Bazley's matrices for the lowest Dᵉ state of two particles of masses 5/4 and 1 around a charge 2

In the continuum, with a fixed nucleus, in units of 1/2 bohr and 4 hartree,
H = 0.4p₁² + p₂²/2 − 1/r₁ − 1/r₂ + 1/(2r₁₂).
Bound E, the bottom of the spectrum with L = 2 and even parity.

Final and intermediate bounds are rounded outwards (lower ones down, upper ones up), with their coefficients rounded in the safe direction. Gaps come from the printed bounds.

1. No repulsion. The lowest Dᵉ levels Eₖ are −49/72 (1s3d), −21/32 (1s4d), −129/200 (1s5d) and −23/36 (1s6d), with the continuum at −5/8, so E ≥ −0.68056. The radial functions, before normalizing, are
1s of particle 1: e^(−5r/4); 3d of particle 2: r²e^(−r/3); 4d of particle 2: (12r² − r³)e^(−r/4); 5d of particle 2: (525r² − 70r³ + 2r⁴)e^(−r/5).

2. The matrix B of r₁₂. With x < y the two radii, r₁₂'s Legendre series contains (x²/(3y) + y)P₀. Call the radial integrals Dₖ. For example, particle 1's 1s cloud, spherically averaged, lies at a mean distance r + 0.64/r − (0.64/r + 0.4)e^(−5r/2) from a point at radius r.
B₁₁ = D₀ ≈ 10.5711
B₁₂ = D₀ ≈ −3.36582
B₂₂ = D₀ ≈ 21.0400
B₁₃ = D₀ ≈ −1.31741
B₂₃ = D₀ ≈ −6.16337
B₃₃ = D₀ ≈ 34.5256

3. Projecting the repulsion. On any span of these states, 1/(2r₁₂) ≥ B⁻¹/2 by Cauchy–Schwarz, while states outside it keep at least the next bare level. With 1s3d alone, B₁₁ ≤ 10.572 gives E ≥ min(−49/72 + 1/(2·10.572), −21/32) = −0.65625.
For more states, let M = 2B + diag(1/(Eₖ − e)). By Sylvester's law of inertia, the projected operator has as many levels below e as there are Eₖ < e, less the number of M's negative pivots. Each M below comes from the rounded B, and its pivots have the same signs with the exact B.
With 1s4d added, at e = −0.645, above two bare levels, M ≈ [−6.9828, −6.73164; −6.73164, −46.8089] has pivots −6.98, −40.3. So E ≥ −0.645, where the unprojected 1s5d stops it.
With 1s5d added, at e = −0.63901, above three bare levels, M ≈ [−2.9278, −6.73164, −2.63482; −6.73164, −15.9246, −12.32674; −2.63482, −12.32674, −97.8937] has pivots −2.93, −0.45, −7.63. So E ≥ −0.63901.

4. A trial state. Couple the orbitals e^(−15r) (s) and r²e^(−2r) (d), which have ⟨p²⟩ = 225 and 4, and ⟨1/r⟩ = 15 and 2/3.
The first has the potential 1/r − (1/r + 15)e^(−30r), which over the second's radial density (1024r⁶/45)e^(−4r) gives F⁰ ≈ 2/3 − 0.0000018 − 0.0000047 ≈ 0.666660.
Multiplying the exponents by t gives ⟨H⟩ ≤ 92t² − 15.33333t, whose minimum at t ≈ 0.08333 proves E ≤ −0.63888.

Result: −0.63901 ≤ E ≤ −0.63888. Relative to the trial energy's rise above step 1, 0.04168, the gaps are 41.7% (one state), 14.7% (two states) and 0.31% (three states). Removing the outer particle within this sector takes between 0.05552 and 0.05604 hartrees.

Second case. With a fixed nucleus, in units of 1/3 bohr and 9 hartree,
H = 0.4p₁² + p₂²/2 − 1/r₁ − 1/r₂ + 1/(3r₁₂).

1. No repulsion. As in the last case.

2. The matrix B of r₁₂. As in the last case.

3. Projecting the repulsion. On any span of these states, 1/(3r₁₂) ≥ B⁻¹/3 by Cauchy–Schwarz, while states outside it keep at least the next bare level. With 1s3d alone, B₁₁ ≤ 10.572 gives E ≥ min(−49/72 + 1/(3·10.572), −21/32) = −0.65625.
For more states, let M = 3B + diag(1/(Eₖ − e)).
With 1s4d added, at e = −0.65004, above two bare levels, M ≈ [−1.0569, −10.09746; −10.09746, −97.9106] has pivots −1.06, −1.44. So E ≥ −0.65004.
With 1s5d added, at e = −0.65003, above two bare levels, M ≈ [−1.0461, −10.09746, −3.95223; −10.09746, −97.6517, −18.49011; −3.95223, −18.49011, 302.3840] has pivots −1.05, −0.19, 2393. So E ≥ −0.65003.
Likewise, at e = −0.63907, above three bare levels, M ≈ [7.6085, −10.09746, −3.95223; −10.09746, 4.9128, −18.49011; −3.95223, −18.49011, −65.0573] has pivots 7.61, −8.49, −0.74, so the second Dᵉ level is at least −0.63907.

4. A trial state. Couple the orbitals e^(−11r) (s) and r²e^(−2r) (d), which have ⟨p²⟩ = 121 and 4, and ⟨1/r⟩ = 11 and 2/3.
The first has the potential 1/r − (1/r + 11)e^(−22r), which over the second's radial density (1024r⁶/45)e^(−4r) gives F⁰ ≈ 2/3 − 0.0000088 − 0.0000224 ≈ 0.666635.
Multiplying the exponents by t gives ⟨H⟩ ≤ 50.4t² − 11.44445t, whose minimum at t ≈ 0.1135 proves E ≤ −0.64967.

Result: −0.65003 ≤ E ≤ −0.64967. Relative to the trial energy's rise above step 1, 0.03089, the gaps are 21.3% (one state), 1.2% (two states) and 1.2% (three states). Removing the outer particle within this sector takes between 0.2220 and 0.2253 hartrees.

Third case. With a fixed nucleus, in units of 1/4 bohr and 16 hartree,
H = 0.4p₁² + p₂²/2 − 1/r₁ − 1/r₂ + 1/(4r₁₂).

1. No repulsion. As in the last case.

2. The matrix B of r₁₂. As in the last case.

3. Projecting the repulsion. On any span of these states, 1/(4r₁₂) ≥ B⁻¹/4 by Cauchy–Schwarz, while states outside it keep at least the next bare level. With 1s3d alone, B₁₁ ≤ 10.572 gives E ≥ min(−49/72 + 1/(4·10.572), −21/32) ≥ −0.65691.
For more states, let M = 4B + diag(1/(Eₖ − e)).
With 1s4d added, at e = −0.65686, above one bare level, M ≈ [0.0824, −13.46328; −13.46328, 1723.5043] has pivots 0.082, −476. So E ≥ −0.65686.
With 1s5d added, at e = −0.65679, above one bare level, M ≈ [0.2067, −13.46328, −5.26964; −13.46328, 1936.0119, −24.65348; −5.26964, −24.65348, 222.9200] has pivots 0.21, 1059, −39.2. So E ≥ −0.65679.
Likewise, at e = −0.64294, above three bare levels, M ≈ [15.6997, −13.46328, −5.26964; −13.46328, 9.0285, −24.65348; −5.26964, −24.65348, −347.3345] has pivots 15.7, −2.52, −11.0, so the second Dᵉ level is at least −0.64294.

4. A trial state. Couple the orbitals e^(−5r) (s) and r²e^(−r) (d), which have ⟨p²⟩ = 25 and 1, and ⟨1/r⟩ = 5 and 1/3.
The first has the potential 1/r − (1/r + 5)e^(−10r), which over the second's radial density (8r⁶/45)e^(−2r) gives F⁰ ≈ 1/3 − 0.0000071 − 0.000018 ≈ 0.333308.
Multiplying the exponents by t gives ⟨H⟩ ≤ 10.5t² − 5.250006t, whose minimum at t ≈ 0.2500 proves E ≤ −0.65625.

Result: −0.65679 ≤ E ≤ −0.65625. Relative to the trial energy's rise above step 1, 0.02431, the gaps are 2.7% (one state), 2.5% (two states) and 2.2% (three states). Removing the outer particle within this sector takes between 0.5 and 0.5087 hartrees.